Exactly solvable pieces for the mixed-spin (2, 1) Heisenberg model on the two-sublattice hyperoctagon lattice

Spins 2 (A sites) and 1 (B sites) sit on the infinite hyperoctagon lattice (the cubic three-coordinated net (10,3)-a). Its 3D cell has eight sites (A1 to A4, B1 to B4), and B3(0,0,−1) is B3 shifted by (0,0,−1) cells. Each cell's twelve bonds are equivalent, with J = 1: A1–B1, A1–B2, A1–B3, A2–B1, A2–B3(0,0,−1), A2–B4, A3–B2(1,0,0), A3–B3, A3–B4(0,−1,1), A4–B1, A4–B2(0,1,0), A4–B4(−1,0,0).
H = Σ J Sᵢ·Sⱼ counts each bond once, with ħ = 1. Bound the ground-state energy per site, e.

Decimal bounds are rounded outwards (lower ones down, upper ones up). Gaps and percentages come from the printed numbers.

Let c be the mean of ⟨S·S⟩ over the bonds. There are 3/2 bonds per site, so e = (3/2)c. An operator inequality on a small piece, averaged over its symmetry copies, constrains c in any state. Minimizing e under such constraints gives a lower bound. A piece's sites are numbered as listed, and a sum of spins shares its letter with its quantum number.

Single bonds allow −3 ≤ c ≤ 2 for spins 1 and 2, so e ≥ −9/2, with the optimum c = −3.

Stars.
(a) On the three-arm star {B1, A1, A2, A4}, K = S₂+S₃+S₄ and T = S₁+K give S₁·K = (1/2)T(T+1) − (1/2)K(K+1) − 1, with minimum −7 at (K, T) = (6, 5) (next −6 at (5, 4), then −5 at (4, 3)). Its three bonds give 3c ≥ −7, which the last optimum's −9 violates.
By (a), e = (1/2)(3c) ≥ −7/2, now at c = −7/3.

Trial states give upper bounds.
Put B1, B2, B3 and B4 down and A1, A2, A3 and A4 up in every cell. Then 12 of 12 bonds are antiparallel, so c = −2 and e ≤ −3.
On each antiparallel bond, with i up and j down, now apply exp(−2iθ SˣᵢSʸⱼ), and write s = sin θ, u = cos θ. These gates commute, and a partner of spin S shortens a site's mean spin by u^(2S). Summing 2S over a site's partners gives m = 6 (A1, A2, A3, A4) and 12 (B1, B2, B3, B4). With g = uᵐ⁻¹, a gated bond's ⟨S·S⟩ is multiplied by gᵢgⱼ + s(gᵢ + gⱼ):
  c = −2u¹⁶ − 2su⁵ − 2su¹¹
At s = 0.12, c ≈ −2.233934 and e ≤ −3.3509.

Each row keeps the pieces above it, except in the last column. Gaps run from the exact fractions above to the −3.3509 of the gated state, relative to its magnitude.
pieces added | inequalities kept for these pieces (the strongest for each left side) | e ≥ | gap | e ≥ from these and single bonds
single bonds | 2 | −4.5000 | 34% | −4.5000
stars | 1 | −3.5000 | 4.4% | −3.5000

So −3.5000 ≤ e ≤ −3.3509.